Bounds from concavity in the Hubbard model on the square tube at n = 1

Spin-½ electrons move on an infinite one-dimensional lattice with sites A, B, C and D in each cell. Each cell's bonds, with the far end's cell offset in brackets, are of two types:
  α (legs): A–A(1), B–B(1), C–C(1), D–D(1), with t = 1
  β (rungs): A–B, A–D, B–C, C–D, with t = 0.5
Each site has four bonds.

  H = −Σ_bonds t T_ij + Σ_sites (U/2) q_i²,

with T_ij = Σ_σ (c†_iσ c_jσ + h.c.) and q_i = n_i − 1. Here U = 3. There is n = 1 electron per site, and e is the ground-state energy per site. What do energy bounds at other values of U prove about w = ⟨∂H/∂U⟩ per site, in any ground state at U = 3?

Bounds on e and w are rounded outwards (lower ones down, upper ones up). Gaps come from the printed numbers.

Here w = 0.5⟨q_i²⟩, averaged over equivalent terms. The ground state at U = 3 is a trial state at any other U, so e(U) ≤ e(3) + (U − 3)w. A lower bound at a larger U therefore limits w from below, and one at a smaller U from above.

Lower bounds come from Anderson's argument. In a symmetry-averaged state equivalent terms have equal means, so one cell of H has the same mean as any cluster operator h with the same total coefficient for each type of term. That mean is at least the lowest level of h over all particle numbers. All sites are equivalent. The coefficients are optimized on the sites A0 A1 B1 A2, and then on A0 B0 A1 B1 C1 D1 A2 B2, there with T_ij and S_i·S_j allowed on further pairs (S_i the spin at i), in 4 s a point. Sites are named by position, so B1 is site B of cell 1. Upper bounds are from matrix-product states of bond dimension up to 56. The gap between the two is given relative to the energy that the upper bound gains over uncorrelated sites, filled at random so as to minimize just the on-site terms. These have energy 0.

At U = 3, with sites numbered from 1 as listed, the coefficients on four sites round to
  h = −4(T_12 + T_24)/2 − 2 T_23 + 6 q_2².
With 0, 1, 2, … electrons the lowest levels are about 6.00, −1.58, −4.550, −4.550, −4.550, −4.550, −4.550, −1.58, 6.00. The proved minimum gives e ≥ −4.5499/4 ≥ −1.138.

At U = 6, the coefficients on four sites round to
  h = −4(T_12 + T_24)/2 − 2 T_23 + 0.88(q_1² + q_4²)/2 + 10.68 q_2² + 0.44 q_3².
The levels are about 12.00, 0.26, −2.50, −2.82, −3.123, −2.82, −2.50, 0.26, 12.00. The proved minimum gives e ≥ −3.1232/4 ≥ −0.781.

The table's other lower bounds, including all those on 8 sites, come from separate certificates that are not shown. Unless stated otherwise, what follows uses the better lower bound in each row.
U | lower bound, 4 sites | lower bound, 8 sites | upper bound | gap
0 | −1.733 | −1.582 | – | –
0.75 | −1.555 | −1.404 | – | –
1.5 | −1.398 | −1.243 | −0.815 | 53%
2.25 | −1.259 | −1.099 | – | –
3 | −1.138 | −0.971 | −0.647 | 50%
4.5 | −0.940 | −0.762 | – | –
6 | −0.781 | −0.609 | −0.396 | 54%
9 | −0.555 | −0.420 | – | –
12 | −0.415 | −0.314 | – | –

The chords from U = 3 are:
  to 0: w ≤ (−0.647 + 1.582)/3 ≤ 0.312
  to 0.75: w ≤ (−0.647 + 1.404)/2.25 ≤ 0.337
  to 1.5: w ≤ (−0.647 + 1.243)/1.5 ≤ 0.398
  to 2.25: w ≤ (−0.647 + 1.099)/0.75 ≤ 0.603
  to 4.5: w ≥ (−0.762 + 0.647)/1.5 ≥ −0.077
  to 6: w ≥ (−0.609 + 0.647)/3 ≥ 0.012
  to 9: w ≥ (−0.420 + 0.647)/6 ≥ 0.037
  to 12: w ≥ (−0.314 + 0.647)/9 ≥ 0.037
So 0.037 ≤ w ≤ 0.312, from U = 9 and 0. The trial state has 0.104 (uncertified). With four sites the range is 0.025 to 0.362. The short chord to 4.5 is not the best, and over so small a step the gap 0.324 amounts to 0.22 in w.

At U = 1.5 the best chords go to 9 and 0: w ≥ (−0.420 + 0.815)/7.5 ≥ 0.052 and w ≤ (−0.815 + 1.582)/1.5 ≤ 0.512, against 0.165 in the trial state.
At U = 6 the best chords go to 12 and 2.25: w ≥ (−0.314 + 0.396)/6 ≥ 0.013 and w ≤ (−0.396 + 1.099)/3.75 ≤ 0.188, against 0.049 in the trial state.
These two ranges overlap, so they do not prove that w changes at all. Concavity also fills in the table: e(3.75) is at least the average of −0.971 and −0.762, so at least −0.867, and at most −0.647 + 0.75 × (0.312) ≤ −0.413.